A quantum dot of 17 unit cubes in three layers

Layer 1:
· · · · ·
· A B · ·
C · D · ·
E · · · ·
F · · · ·

Layer 2:
· · · G ·
· · H I J
· K L M ·
N O P · ·
· · · · ·

Layer 3:
· · · · ·
· · Q · ·
· · · · ·
· · · · ·
· · · · ·

Layers are stacked along z, with x to the right and y up the page. Bound the lowest eigenvalue λ of the continuum −∇² in the union of A to Q, with ψ = 0 on its surface. Then bound the probabilities of some well-occupied cubes.

Bounds, including those on probabilities, are rounded outwards (lower ones down, upper ones up). Gaps and the probabilities' ranges come from the printed bounds.

Enlarging the dot lowers λ, so the enclosing 5×5×3 box gives λ ≥ π²(1/25 + 1/25 + 1/9) ≥ 1.886. The ball of the same volume 17, with a radius just under 1.5951, lies lower too (Faber–Krahn), so λ ≥ π²/1.5951² ≥ 3.879. Along a wall-to-wall chord of length ℓ, the kinetic energy is at least π²/ℓ² per unit probability. Summed over the axis-parallel chords through a point, 1/ℓ² is 1/9 + 1/9 + 1/9 = 1/3 in H; 1/9 + 1/9 + 1/4 = 17/36 in L; 1/9 + 1/4 + 1/4 = 11/18 in B; 1/9 + 1/9 + 1 = 11/9 in I, M and P; 1/9 + 1/4 + 1 = 49/36 in E, K, N and O; 1/4 + 1/4 + 1 = 3/2 in D; and no less in A, C, F, G, J and Q. So λ ≥ π²/3 ≥ 3.289.

A plane section, which costs at least its own lowest level (certified separately), can replace two of the chords. Each cube then pays for its section and for the chord normal to it.

normal | sections and their lower bounds | a cheapest cube | λ ≥
x | BDHLPQ 4.47; CEFN 8.10; GIM 10.96; KO 12.33; A, J 19.73 | H: 4.47 + π²/9 | 5.56
y | ABHIJQ 7.62; DKLM 8.10; ENOP 9.35; C, F, G 19.73 | H: 7.62 + π²/9 | 8.71
z | GHIJKLMNOP 3.46; ABD 9.58; CEF 10.96; Q 19.73 | H: 3.46 + π²/9 | 4.55

The inscribed 1×2×2 box BDHL gives λ ≤ 3π²/2 ≤ 14.81. A better trial state mixes the normalized ground states of four boxes, each extended by zero: u₁ on BDHL (1×2×2, level 14.81), u₂ on HILM (2×2×1, level 14.81), u₃ on KLOP (2×2×1, level 14.81) and u₄ on HLP (1×3×1, level 20.84). Where they overlap, (∫uᵢuⱼ, ∫∇uᵢ·∇uⱼ) is (0.360, 2.67) for u₁u₂; (0.114, 0.283) for u₁u₃; (0.487, 6.53) for u₁u₄, u₂u₄ and u₃u₄; (0.101, 0.500) for u₂u₃. These are rounded to the safe side, and ψ = 10u₁ + 9u₂ + 7u₃ − 2u₄ has ∫ψ² ≥ 276.838 and ∫|∇ψ|² ≤ 3393.76, so λ ≤ 12.26.

Hersch's method gives each shared face its own number p, and adds p∫ψ² over that face to the energy on one side and −p∫ψ² on the other, which changes nothing in total. Each cube then separates into intervals with these Robin coefficients at their ends (∞ at walls), and λ is at least the lowest cube's level. The table gives each interval's two coefficients and its ground state, with rounded constants and coordinates measured within the cube, and adds up the exact levels, each rounded down.

cube | x ends: ground state | y | z | level ≥
A | (∞, −3.2): sinh(3.19x) | (∞, ∞): sin(πy) | (∞, ∞): sin(πz) | −10.18 + 9.86 + 9.86 = 9.54
B | (3.2, ∞): sin(2.48(1−x)) | (0.1, ∞): sin(1.63(1−y)) | (∞, −0.8): sin(0.759z) | 6.15 + 2.66 + 0.57 = 9.38
C | (∞, ∞): sin(πx) | (−3.2, ∞): sinh(3.19(1−y)) | (∞, ∞): sin(πz) | 9.86 − 10.18 + 9.86 = 9.54
D | (∞, ∞): sin(πx) | (∞, −0.1): sin(1.50y) | (∞, −1.8): sinh(1.68z) | 9.86 + 2.26 − 2.82 = 9.30
E | (∞, ∞): sin(πx) | (3.2, 3.2): sin(2.02y + 0.56) | (∞, −2.2): sinh(2.14z) | 9.86 + 4.06 − 4.58 = 9.34
F | (∞, ∞): sin(πx) | (∞, −3.2): sinh(3.19y) | (∞, ∞): sin(πz) | 9.86 − 10.18 + 9.86 = 9.54
G | (∞, ∞): sin(πx) | (−3.2, ∞): sinh(3.19(1−y)) | (∞, ∞): sin(πz) | 9.86 − 10.18 + 9.86 = 9.54
H | (∞, 1.5): sin(2.17x) | (−0.1, ∞): sin(1.50(1−y)) | (0.8, 3.2): sin(1.58(1−z) + 0.46) | 4.72 + 2.26 + 2.49 = 9.47
I | (−1.5, 3.2): sinh(1.44(1−x) + 0.48) | (0.1, 3.2): sin(1.27(1−y) + 0.38) | (∞, ∞): sin(πz) | −2.07 + 1.61 + 9.86 = 9.40
J | (−3.2, ∞): sinh(3.19(1−x)) | (∞, ∞): sin(πy) | (∞, ∞): sin(πz) | −10.18 + 9.86 + 9.86 = 9.54
K | (∞, −2.2): sinh(2.14x) | (1.1, ∞): sin(2.06(1−y)) | (∞, ∞): sin(πz) | −4.58 + 4.24 + 9.86 = 9.52
L | (2.2, 1.8): cos(1.72x − 0.91) | (2.1, 0.1): sin(1.15y + 0.50) | (1.8, ∞): sin(2.25(1−z)) | 2.94 + 1.33 + 5.04 = 9.31
M | (−1.8, ∞): sinh(1.68(1−x)) | (∞, −0.1): sin(1.50y) | (∞, ∞): sin(πz) | −2.82 + 2.26 + 9.86 = 9.30
N | (∞, −2.4): sinh(2.36x) | (∞, ∞): sin(πy) | (2.2, ∞): sin(2.33(1−z)) | −5.56 + 9.86 + 5.41 = 9.71
O | (2.4, −0.8): sinh(0.458x + 0.19) | (∞, −1.1): sinh(0.553y) | (∞, ∞): sin(πz) | −0.21 − 0.31 + 9.86 = 9.34
P | (0.8, ∞): sin(1.96(1−x)) | (∞, −2.1): sinh(2.03y) | (∞, ∞): sin(πz) | 3.83 − 4.12 + 9.86 = 9.57
Q | (∞, ∞): sin(πx) | (∞, ∞): sin(πy) | (−3.2, ∞): sinh(3.19(1−z)) | 9.86 + 9.86 − 10.18 = 9.54

Hence λ ≥ 9.30, set by D and M, which beats the planes' 8.71. Subdividing tightens this. Each row below uses the optimal p on its grid for the lower bound, and Rayleigh–Ritz with piecewise triquadratic functions for the upper one. Graded parts grow as 1:3:5 from both ends.

parts per side | numbers p | functions | lower | upper | gap/upper | time
1 | 19 | 39 | 9.39 | 11.09 | 15% | 9 ms
2 equal | 280 | 639 | 9.79 | 10.84 | 9.7% | 40 ms
4 equal | 2752 | 6783 | 10.21 | 10.72 | 4.8% | 0.5 s
4 graded | 2752 | 6783 | 10.34 | 10.69 | 3.3% | 0.6 s
6 graded | 9864 | 24959 | 10.49 | 10.67 | 1.7% | 4.9 s

Add a potential ±v where the ground state has probability P. As a trial state it gives λ(±v) ≤ λ ± vP, so with λ ≤ 10.67, Hersch's lower bounds on λ(+v) and λ(−v) confine P.

place | v | λ(+v) ≥ | λ(−v) ≥ | proved range of P | best trial state
L | 5 | 11.74 | 7.90 | 21.4% to 55.4% | 38.4%
H | 5 | 11.21 | 8.57 | 10.8% to 42.0% | 25.1%
D | 5 | 10.66 | 9.74 | at most 18.6% | 8.0%